Using the spin of an open shell in a 2-RDM bound: two lone pairs and two unpaired electrons of the triplet [CH2]O[S]

The triplet CH₂OS (SMILES [CH2]O[S]). Its heavy atoms lie in the xy plane. We keep 6 electrons in 7 localized ROHF/6-31G* orbitals of the triplet, and freeze the other 26. Filled in the mean field: 1 = s(S), 2 = p(S). Half filled: 3 = pz(S), 4 = p(C). Empty: 5 = outer p(S), 6 = outer hybrid(S), 7 = outer d(S). Outer orbitals lie beyond the valence shells.

H = Σ h_pq E_pq + ½ Σ (pq|rs)(E_pq E_rs − δ_qr E_ps), where E_pq = a_p†a_q + b_p†b_q, and a and b annihilate up and down electrons. Our bounds are for this finite model, defined by these rounded integrals, with h_pq = h_qp, (pq|rs) = (qp|rs) = (rs|pq) and all others zero. Repulsion integrals under 3 were replaced by their mean field. All energies are in millihartree.
h11 = −2840, h22 = −2337, h33 = −2285, h44 = −1345, h55 = −1376, h66 = −1487, h77 = −1626, h12 = 9, h14 = −5, h16 = 274, h24 = 1, h25 = 381, h26 = 6, h37 = 6, h45 = −27, h46 = −1, h56 = 9
(11|11) = 545, (11|22) = 478, (11|33) = 468, (11|44) = 194, (11|55) = 373, (11|66) = 431, (11|77) = 544, (22|22) = 478, (22|33) = 416, (22|44) = 202, (22|55) = 371, (22|66) = 387, (22|77) = 511, (33|33) = 458, (33|44) = 211, (33|55) = 332, (33|66) = 400, (33|77) = 498, (44|44) = 516, (44|55) = 185, (44|66) = 185, (44|77) = 206, (55|55) = 322, (55|66) = 321, (55|77) = 387, (66|66) = 379, (66|77) = 437, (77|77) = 619
(12|12) = 104, (13|13) = 100, (14|14) = 6, (15|15) = 29, (16|16) = 53, (17|17) = 58, (23|23) = 25, (25|25) = 65, (26|26) = 30, (27|27) = 82, (35|35) = 8, (36|36) = 45, (37|37) = 78, (56|56) = 30, (57|57) = 27, (67|67) = 15
(11|14) = −14, (11|16) = −87, (11|25) = −114, (11|26) = 4, (11|45) = 5, (22|16) = −45, (22|25) = −100, (22|45) = 6, (33|16) = −82, (33|25) = −85, (33|45) = 5, (44|12) = −9, (44|14) = 18, (44|16) = −7, (44|25) = −13, (44|26) = −11, (44|37) = −7, (44|45) = −10, (44|46) = 19, (44|56) = −10, (55|14) = −3, (55|16) = −29, (55|25) = −55, (55|45) = 5, (66|14) = −7, (66|16) = −62, (66|25) = −65, (66|45) = 5, (77|16) = −90, (77|24) = −3, (77|25) = −129, (77|45) = 6
(12|15) = −41, (12|16) = 3, (12|26) = 33, (12|37) = 77, (12|45) = −6, (12|56) = 34, (13|27) = 77, (13|36) = −49, (13|57) = −40, (15|37) = −33, (16|25) = 34, (17|23) = 37, (17|35) = −14, (17|67) = −20, (23|35) = −7, (23|67) = −10, (25|46) = −3, (26|37) = 14, (26|45) = −4, (26|56) = 18, (27|34) = 3, (27|36) = −32, (27|57) = −43, (35|67) = 8, (36|57) = 22, (37|45) = −4, (37|56) = 27, (45|56) = −3

How cheaply can we narrow the window on the energy E of the lowest triplet, and how much comes from its spin alone? The variational 2-RDM (two-electron reduced density matrix) lower bound, or bootstrap, is a semidefinite program. Its unknowns are the one- and two-body moments (expectation values), and it minimizes ⟨H⟩ under conditions that the true state meets. The moments that it finds, the minimizer, need not be those of any state. They can be taken real, and averaged over spin rotations and the changes of orbitals' signs that leave H unchanged. For an open shell, averaging over rotations makes the program smaller but the bound weaker. We start with the sum rules ⟨N⟩ = 6, ⟨E_pq N⟩ = 6⟨E_pq⟩ and ⟨S²⟩ = 2, and with ⟨O†O⟩ ≥ 0 for every O that removes two electrons (the P condition), adds two (Q) or moves one (G). Our plan from the start is to take the state with Sz = S in place of the average over rotations. In the first step we compare that with some cheap conditions, and then we set a target for the gap. At each later step we try further conditions, going on to larger ones, up to a limit, if none gains much. We shortlist them by their results, and from that list keep the cheapest that meets the target, or else the cheapest that gains at least three quarters as much as the best.

For orbital 1, say, α1 = a1†a1, β1 = b1†b1, α1′ = 1 − α1, n1 = E11, m1 = 2 − n1, q1 = n1 − 1, S1 is its spin, and z1, s1 and d1 project on zero, single and double occupation. A configuration lists the number of electrons in each orbital. The upper bound comes from a trial state, here the lowest triplet eigenvector, at −8640.39. Its main configurations, with their weights rounded down, are 2211000 98.5%, 1121001 0.37%, 1211010 0.23%, 2011200 0.21%, 2011002 0.13%, 1111110 0.12%. Numbers are computed in floating point unless they are called proved. Proved bounds are rounded outwards. Unproved energies and gains can be off by 1 in their last digit, as we round them so that they add up. Working uses the printed numbers, an expectation value given without working uses the unrounded moments, and a 0 may be a small number rounded.

Step 1. P, Q and G give −8651.68, which leaves a gap of 11.29. We show a few of the moments, rounded, in units of 10⁻⁴. We mostly pick ones that differ a lot from the trial state's, or that a test below depends on.
moment | meaning | trial state | minimizer
m2 | holes in p(S) | 143 | 596
q3 | excess electrons in pz(S) | 25 | 418
z1 | s(S) empty | 11 | 60
S1·S2 | spin correlation of s(S) and p(S) | −20 | −59
S2·S4 | spin correlation of p(S) and p(C) | −3 | 147
S4·S5 | spin correlation of p(C) and outer p(S) | 0 | 23
E71E32 | electrons from s(S) to outer d(S) and from p(S) to pz(S) | −24 | −474
Against the trial state, the minimizer changes the terms of H that move no electrons by +13.3. Among the others, it saves most on moving two electrons from s(S) and p(S) to pz(S) and outer d(S) (−5.0), then a pair from s(S) to outer d(S) (−2.5), then an electron from s(S) to outer hybrid(S) (−2.4).

In this step we search separately for inequalities that involve the total spin, and reserve up to two numbered tests for them, even if other kinds of test promise more. To find the other numbered tests, we scan thousands of simple inequalities at the minimizer, and pick a few that it breaks, favouring short ones with a large estimated gain. For contrast, we sometimes add one that it meets.

(1) Let T = S4 + S7, the spin of p(C) and outer d(S), and R = S − T. They must couple to spin 1, so T·S = ½(S² + T² − R²) is 0 if T² = 0, and otherwise has these ranges: T² = ¾, −½ to 1; T² = 2, −1 to 2. So 2 + 4 T² − 5 T·S ≥ 0.
⟨T²⟩ = ⟨¾ s4 + ¾ s7 + 2 S4·S7⟩ = ¾(9996) + ¾(6) + 2(28) = 7557.5
⟨T·R⟩ = ⟨S1·S4 + S2·S4 + S3·S4 + S4·S5 + S4·S6 + S1·S7 + S2·S7 + S3·S7 + S5·S7 + S6·S7⟩ = 31 + 147 + 2392 + 23 + 17 + 8 + (−30) + (−19) + (−2) + 1 = 2568
With T·S = T² + T·R, ⟨2 + 4 T² − 5 T·S⟩ = ⟨2 − T² − 5 T·R⟩ = 20000 − 7557.5 − 5(2568) = −397.5, which is impossible. The trial state gives 55.

(2) While p(C) holds one electron, the other orbitals have spin ½ or 3/2, to make 1 in all. Then S4·S = ½(S² + S4² − (S − S4)²) is 1 or −½. So S4·S ≤ s4.
⟨S4·S⟩ = ⟨¾ s4 + S1·S4 + S2·S4 + S3·S4 + S4·S5 + S4·S6 + S4·S7⟩ = ¾(9996) + 31 + 147 + 2392 + 23 + 17 + 28 = 10135
⟨s4 − S4·S⟩ = 9996 − 10135 = −139, which is impossible. The trial state gives 0.

(3) The spin of s(S) can't pair fully with p(S) and pz(S) at once. They have spin j ≤ 1, and its product with a spin ½ is at least −(j + 1)/2. So S1·(S2 + S3) ≥ −s1.
⟨s1 + S1·S2 + S1·S3⟩ = 27 + (−59) + (−35) = −67, which is impossible. The trial state gives 47.

Erdahl's T2 condition is ⟨O†O + OO†⟩ ≥ 0 for any sum O of products of a creator followed by two annihilators. The three-body terms cancel. Three sets in braces give the orbitals for each of O's three factors. Doublet or quartet limits O to that spin. We can ask that a few orbitals have a positive reduced density matrix, with only the electron numbers and spins that the other orbitals can complete. Its higher moments are new unknowns, shared with any other condition on those orbitals.
A condition's cost is its number of Lagrange multipliers: one for an equation or inequality, and r(r + 1)/2 for each spin block with r rows, which makes 3724 for P, Q and G. Its least eigenvalue is that of its matrix at the current minimizer, in the moments' units, with a row for each distinct product of operators. Its gain is the rise in the bound when we add it and solve again. A density matrix has a row for each allowed state. Higher moments are chosen to make the least eigenvalue as large as possible, even where kept conditions share them.
Instead of averaging over rotations, we can take the member |ψ⟩ of the multiplet with Sz = S. Its up and down moments are then separate unknowns, the sum rules say that N↑ − 4, N↓ − 2 and S₊ = Σ a_p†b_p annihilate it, and each block has one change in Sz instead of one spin.
To search for good orbitals for a type of condition, we estimate the gains of many choices, solve with up to three of the most promising, and list the best. Other candidates may just take the orbitals of a numbered test. In all we solve with 16 conditions, and list 10.
condition | cost | least eigenvalue | gain
(1) alone | 1 | – | 0.57
(2) alone | 1 | – | 1.41
(2) for every choice of orbitals | 7 | – | 1.41
(1) for every choice of orbitals | 21 | – | 1.16
density matrix of {1,2,3} | 104 | −2.6 | 1.06
doublet T2 on {1,2,3,4,7}†{1,2}{4,7} | 820 | −53 | 1.20
density matrix of {1,2,3,7} | 878 | −1.5 | 5.76
T2 on {2,3,5,6,7}†{1,3}{6,7} | 1030 | −31 | 2.67
quartet T2 on {1,2,3,6,7}†{2,6,7}{1,3,6,7} | 1035 | −49 | 3.70
P, Q and G for Sz = S | 10675 | – | 6.83
Taking Sz = S gains most in this table, but we put a low cap on the others' cost. Adding all of T1 instead, as defined below, would gain 5.85 at a cost of 6958. As planned, we take Sz = S from now on, and the gap falls to 4.46. We set a target of 0.5.

Step 2.
moment | meaning | trial state | minimizer
d7 | outer d(S) doubly occupied | 19 | 28
s3 | pz(S) singly occupied | 9950 | 9774
m2n7 | holes in p(S) times electrons in outer d(S) | 103 | 160
α2 − β2 | spin density of p(S) | −10 | 188
α3 − β3 | spin density of pz(S) | 9913 | 9714

(4) The spin of s(S) can couple to outer d(S) only while that holds one electron, and S1·S7 is −¾ in a singlet and ¼ in a triplet. So S1·S7 ≤ ¼ s7.
⟨¼ s7 − S1·S7⟩ = ¼(40) − 14 = −4, which is impossible. The trial state gives 2.1. Mixing in 4/6.1 ≈ 66% of the trial state would repair it, so alone it can close at most that much of the gap.

(5) X = β1′ + α2′ − α7 takes integer values, so X(X − 1) ≥ 0.
⟨½X(X − 1)⟩ = ⟨α7 + β1′α2′ − β1′α7 − α2′α7⟩ = 60 + 44 − 55 − 59 = −10, which is impossible. The trial state gives 11.9. So alone it can close at most 10/21.9 ≈ 46% of the gap.

T1 is like T2, but for products of three annihilators.
(6) This tests the amplitude for moving two electrons from s(S) and outer d(S) to pz(S) and outer p(S) with the T1 operators u = a1a6a7 and v = a3a5a6, writing (u,v) for ⟨u†v + vu†⟩.
(u,u) = ⟨α1α6α7 + α1′α6′α7′⟩ = ⟨α1′ − α1′α6 − α1′α7 + α6α7⟩ = 43 − 43 − 32 + 28 = −4, which is already impossible
(v,v) = ⟨α3α5α6 + α3′α5′α6′⟩ = ⟨1 − α3 − α5 − α6 + α3α5 + α3α6 + α5α6⟩ = 10000 − 9950 − 54 − 57 + 24 + 12 + 22 = −3, which is already impossible
(u,v) = ⟨−a3†a5†a7a1⟩ = −11
For O = u + v, (O,O) = −4 + (−3) + 2(−11) = −29, which is impossible. The trial state gives 1.5.

Braces limit O to some orbitals. Spin-resolved P, Q and G count only the part of O|ψ⟩ whose spin equals its Sz = M ≥ 0. With O′ = [S₊, O] and O″ = [S₊, O′], its squared norm is ⟨O†O⟩ − ⟨O′†O′⟩/(2M + 2) + ⟨O″†O″⟩/(2(2M + 2)(2M + 3)). A triangle inequality says that the probabilities of an occupation pattern on three spin orbitals and of its opposite have a nonnegative sum.
We solve with 13 conditions, and list 10.
condition | cost | least eigenvalue | gain
(5) alone | 1 | – | 0.09
(4) alone | 1 | – | 0.11
T1 on {6}{1,3}{5,7} | 176 | −15 | 0.36
density matrix of {1,2,7} | 218 | – | 0.95
T2 on {1,4,7} | 1422 | −16 | 0.35
all triangle inequalities | 1456 | −13 | 0.26
spin-resolved Q | 1687 | −8.8 | 0.09
spin-resolved P | 1687 | −8.2 | 0.15
T1 on {1,2,3,5,7} | 2660 | −41 | 1.76
spin-resolved G | 7301 | −16 | 0.60
We keep T1 on {1,2,3,5,7}, and the gap falls to 2.70.

Step 3.
moment | meaning | trial state | minimizer
s3 | pz(S) singly occupied | 9950 | 9831
m1n6 | holes in s(S) times electrons in outer hybrid(S) | 59 | 112
α2 − β2 | spin density of p(S) | −10 | 113
α3 − β3 | spin density of pz(S) | 9913 | 9786
E61² | a pair from s(S) to outer hybrid(S) | −462 | −652

(7) This tests the amplitude for moving an electron from s(S) to outer hybrid(S) with the T1 operators u = a1b3a6, v = a3a7b7 and w = a1b1a3.
(u,u) = ⟨α1β3α6 + α1′β3′α6′⟩ = ⟨α1′ − α1′β3 − α1′α6 + β3α6⟩ = 38 − 19 − 35 + 26 = 10
(v,v) = ⟨α3α7β7 + α3′α7′β7′⟩ = ⟨1 − α3 − α7 − β7 + α3α7 + α3β7 + α7β7⟩ = 10000 − 9957 − 59 − 30 + 39 + 23 + 22 = 38
(w,w) = ⟨α1β1α3 + α1′β1′α3′⟩ = ⟨α3 + α1′β1′ − α1′α3 − β1′α3⟩ = 9957 + 25 − 21 − 46 = 9915
(u,v) = 0
(u,w) = ⟨a6†b3†b1a3⟩ = 442
(v,w) = ⟨a7†b7†b1a1⟩ = −275
For O = 17u − 5v − w, (O,O) = 289(10) + 25(38) + 9915 − 170(0) − 34(442) + 10(−275) = −4023, which is impossible. The trial state gives 1804.

(8) W = S2·S7 − 3 S1·S7 vanishes unless outer d(S) has an unpaired electron. If only orbital 2 has one too, W ≥ −¾, and if only 1 has, W ≥ −¾. If both have, W is −½ in the quartet and ½ ± ½√13 in the doublets. So, rounding down, W ≥ −(11/8) s7.
⟨(11/8) s7 + S2·S7 − 3 S1·S7⟩ = (11/8)(45) + (−20) − 3(13) ≈ 2.9, so it holds. The trial state gives 14.5.

T2′ extends T2 by letting each of its two squares add its own single annihilators, on any of the same orbitals, to O.
We solve with 20 conditions, and list 12. From a long list like this one we also drop some at random, but never the best of all.
condition | cost | least eigenvalue | gain
(7) with any coefficients | 6 | −14 | 0.11
T2 on {4,6} | 116 | −0.58 | 0.00
(8) for every choice of orbitals | 210 | – | 0.00
density matrix of {1,2,7} | 218 | – | 0.33
T1 on {1,3,6,7} | 620 | −14 | 0.20
T2′ on {1,6,7}†{1,7}{1,6,7} | 1650 | −7.3 | 0.10
spin-resolved Q | 1687 | −5.5 | 0.04
spin-resolved P | 1687 | −2.8 | 0.07
T2 on {2,3,6,7}†{1,3}{6,7} | 2624 | −12 | 0.27
T1 on {1,2,3,6,7} | 2660 | −17 | 0.64
T2 on {1,3,6,7}†{1,3,7}{1,6,7} | 7080 | −13 | 0.30
spin-resolved G | 7301 | −8.5 | 0.24
We keep T1 on {1,2,3,6,7}, and the gap falls to 2.06.

Step 4.
moment | meaning | trial state | minimizer
q3 | excess electrons in pz(S) | 25 | 89
s3 | pz(S) singly occupied | 9950 | 9876
α2 − β2 | spin density of p(S) | −10 | 68
α3 − β3 | spin density of pz(S) | 9913 | 9824
E51E73 | electrons from s(S) to outer p(S) and from pz(S) to outer d(S) | 265 | 411
Against the trial state, the minimizer changes the terms of H that move no electrons by +2.68. Among the others, it saves most on moving two electrons from s(S) and pz(S) to outer p(S) and outer d(S) (−0.93), then an electron from s(S) to outer hybrid(S) (−0.85), then a pair from s(S) to outer hybrid(S) (−0.58).

We solve with 12 conditions, and list 9.
condition | cost | least eigenvalue | gain
density matrix of {1,2,7} | 218 | – | 0.21
T2 on {5,6,7}†{1,2}{5,7} | 1488 | −5.8 | 0.08
spin-resolved Q | 1687 | −0.62 | 0.00
spin-resolved P | 1687 | −4.1 | 0.04
T2′ on {1,6,7} | 1896 | −4.7 | 0.04
T1 on {2,3,7}{1,2,5,6,7}{1,3,5,6,7} | 7022 | −11 | 1.02
spin-resolved G | 7301 | −3.4 | 0.12
T1 on {1,2,3,5,6,7} | 8610 | −11 | 1.14
T2′ on {1,2,6,7}†{1,6,7}{1,2,3,7} | 17334 | −7.2 | 0.26
We keep T1 on {2,3,7}{1,2,5,6,7}{1,3,5,6,7}, and the gap falls to 1.04.

Step 5.
moment | meaning | trial state | minimizer
q3 | excess electrons in pz(S) | 25 | 68
s3 | pz(S) singly occupied | 9950 | 9901
α2 − β2 | spin density of p(S) | −10 | 36
α3 − β3 | spin density of pz(S) | 9913 | 9854
E61² | a pair from s(S) to outer hybrid(S) | −462 | −551

We solve with 13 conditions, and list 12.
condition | cost | least eigenvalue | gain
density matrices of {1,4,5}, {1,4,6}, {2,4,6} and {4,6,7} | 872 | – | 0.02
all triangle inequalities | 1456 | −0.97 | 0.01
spin-resolved P | 1687 | −3.6 | 0.03
spin-resolved Q | 1687 | −0.08 | 0.00
T2′ on {2,5,6}†{1,2,5}{1,2,6} | 5034 | −4.0 | 0.09
spin-resolved G | 7301 | −0.70 | 0.07
T2 on {1,2,5,6} | 8432 | −3.9 | 0.10
T1 on {1,2,3,5,6,7} | 8610 | −3.5 | 0.12
T2 on {2,5,6,7}†{1,2,6}{2,5,6,7} | 14904 | −3.9 | 0.11
all of T1 | 23016 | −3.8 | 0.20
T2′ on {1,2,5,6,7} | 36960 | −8.4 | 0.38
T2 on {2,5,6,7}†{1,2,5,6,7}{1,2,3,5,6,7} | 43860 | −5.6 | 0.36
The last addition has cut the gain of T1 on {1,2,3,5,6,7} from 1.14 to 0.12. We keep T2′ on {1,2,5,6,7}, and the gap falls to 0.66.

Step 6. The unit is now 10⁻⁵.
moment | meaning | trial state | minimizer
q3 | excess electrons in pz(S) | 250 | 735
q4n5 | excess electrons in p(C) times electrons in outer p(S) | −2 | −7
α2 − β2 | spin density of p(S) | −101 | 444
α3 − β3 | spin density of pz(S) | 99125 | 98545
E61 | an electron from s(S) to outer hybrid(S) | 120 | 119

(9) X = α4 + β4 + β5 − 1 takes integer values, so X(X − 1) ≥ 0.
⟨½X(X − 1)⟩ = ⟨1 − α4 − β4 − β5 + α4β4 + α4β5 + β4β5⟩ = −5, which is impossible. The trial state gives 1.8. So alone it can close at most 5/6.8 ≈ 74% of the gap.

We solve with 9 conditions, and list 8.
condition | cost | least eigenvalue | gain
(9) alone | 1 | – | 0.00
density matrix of {1,4,5} | 218 | – | 0.02
all triangle inequalities | 1456 | −4.7 | 0.00
spin-resolved P | 1687 | −20 | 0.01
spin-resolved Q | 1687 | −0.10 | 0.00
spin-resolved G | 7301 | −5.0 | 0.04
T2′ on {2,3,5,6,7}†{1,2,7}{1,2,3,7} | 14736 | −67 | 0.18
all of T1 | 23016 | −16 | 0.09
We keep T2′ on {2,3,5,6,7}†{1,2,7}{1,2,3,7}, and the gap falls to 0.48.

That meets the target. All three spin-resolved conditions, in place of our additions, would leave 3.70. Leaving out each addition in turn would lose 0.00, 0.00, 0.44, 0.12 and 0.18. So T1 on {1,2,3,5,7}, the costliest that the target can spare, could now be dropped, which would save 2660 and leave a gap of 0.48. For comparison, P, Q and G for Sz = S would leave 0.84 with all of T1 at a cost of 23016, or 0.02 with all of T2′ at a cost of 276276.

For the conditions that we kept, the Lagrange multipliers write H as a constant plus terms with nonnegative expectation values (a sum-of-squares certificate, too long to print). Rounding them and the trial state, checking in exact arithmetic and rounding the result outwards proves −8640.88 ≤ E ≤ −8640.39.
Evaluating the certificate in the trial state shows where the remaining gap is, rounded so as to add up: 0.03 in P, 0.02 in Q, 0.13 in G, 0.16 in T1 on {2,3,7}{1,2,5,6,7}{1,3,5,6,7}, 0.08 in T2′ on {1,2,5,6,7} and 0.06 in T2′ on {2,3,5,6,7}†{1,2,7}{1,2,3,7}. The other conditions have under 0.01 each.